The one-dimensional soft-Coulomb model of Be

Four electrons on a continuous line repel by w(r) = 1/√(r² + 1), in atomic units. A nucleus of charge 4 attracts each with v(x) = −4/√(x² + 1). E is the lowest triplet.

Bounds, including those on v and orbital energies, are rounded outwards (lower ones down, upper ones up). Gaps come from the printed numbers.

Cutting the line at ±24 with Neumann conditions can only lower E, and v ≥ −0.167 outside. With one, two, three or four electrons out there, their repulsion dropped and the rest bounded as below, the energy is at least −6.459 − 0.167 = −6.626, −5.616 − 2 × 0.167 = −5.950, −3.210 − 3 × 0.167 = −3.711 or −4 × 0.167 = −0.668. So a lower bound for |x| < 24 holds on the whole line, up to −6.626.

At the nucleus, v(0) = −4. Inside the cuts, orbitals 1 to 7 have energies of at least −3.210, −2.001, −1.335, −0.940, −0.694, −0.531, −0.419. Dropping w gives E ≥ −2 × 3.210 − 2.001 − 1.335 = −9.756.

A preliminary trial state gives E ≤ −6.62. Bazley's inequality w ≥ P[P(w + c)⁻¹P]⁻¹P − c holds for any projection P and shift c > 0. If P keeps the orbital products with energy under the cutoff −6.62 + 6c, all others stay at or above −6.62, and a finite matrix gives the bound. Projected singly, the pairs in the orbitals (1,1,2,3), even or odd under exchange, would trade means for harmonic means:
pair | number | ⟨w⟩ | 1/⟨1/(w + 0.05)⟩ − 0.05
(1,1) even | 1 | 0.815 | 0.775
(1,2) odd | 1.5 | 0.660 − 0.089 ≈ 0.571 | 0.527
(1,2) even | 0.5 | 0.660 + 0.089 ≈ 0.749 | 0.687
(1,3) odd | 1.5 | 0.498 − 0.022 ≈ 0.476 | 0.428
(1,3) even | 0.5 | 0.498 + 0.022 ≈ 0.520 | 0.440
(2,3) odd | 1 | 0.517 − 0.116 ≈ 0.401 | 0.339
First order is about −9.756 + 0.815 + 1.5 × 0.571 + 0.5 × 0.749 + 1.5 × 0.476 + 0.5 × 0.520 + 0.401 ≈ −6.335. The cutoff −6.32 keeps 323 triplets and gives −6.662. The best trial state's main configurations in the first eight orbitals have these uncertified weights.
orbitals | energy | in that matrix's lowest state | in the best trial state
(1,1,2,3) | −2 × 3.210 − 2.001 − 1.335 = −9.756 | 0.5000 | 0.4946
(1,1,2,5) | −2 × 3.210 − 2.001 − 0.694 = −9.115 | 0.3416 | 0.3428
(1,1,3,4) | −2 × 3.210 − 1.335 − 0.940 = −8.695 | 0.1050 | 0.1066
(1,1,4,5) | −2 × 3.210 − 0.940 − 0.694 = −8.054 | 0.0265 | 0.0277
(1,1,2,7) | −2 × 3.210 − 2.001 − 0.419 = −8.840 | 0.0185 | 0.0174
(1,2,3,5) | −3.210 − 2.001 − 1.335 − 0.694 = −7.240 | 0.0052 | 0.0065
(1,2,3,3) | −3.210 − 2.001 − 2 × 1.335 = −7.881 | 0.0006 | 0.0008
all others | – | 0.0026 | 0.0036

Rayleigh–Ritz with walls at ±24 gives upper bounds, and gaps are relative to w's effect, 3.12.
c | cutoff | Neumann states | lower | upper | gap | time
0.05 | −6.32 | 323 | −6.662 | −6.636 | 0.83% | 0.27 s
0.2 | −5.42 | 899 | −6.649 | −6.638 | 0.35% | 0.80 s
So −6.649 ≤ E ≤ −6.638. The trial state has ⟨Σw⟩ ≈ 2.69 and largest natural occupations 1.996, 0.993, 0.992, 0.009.

Heavier nuclei give:
nuclear charge | E
5 | [−9.346, −9.333]
6 | [−12.1926, −12.1831]
8 | [−18.1844, −18.1811]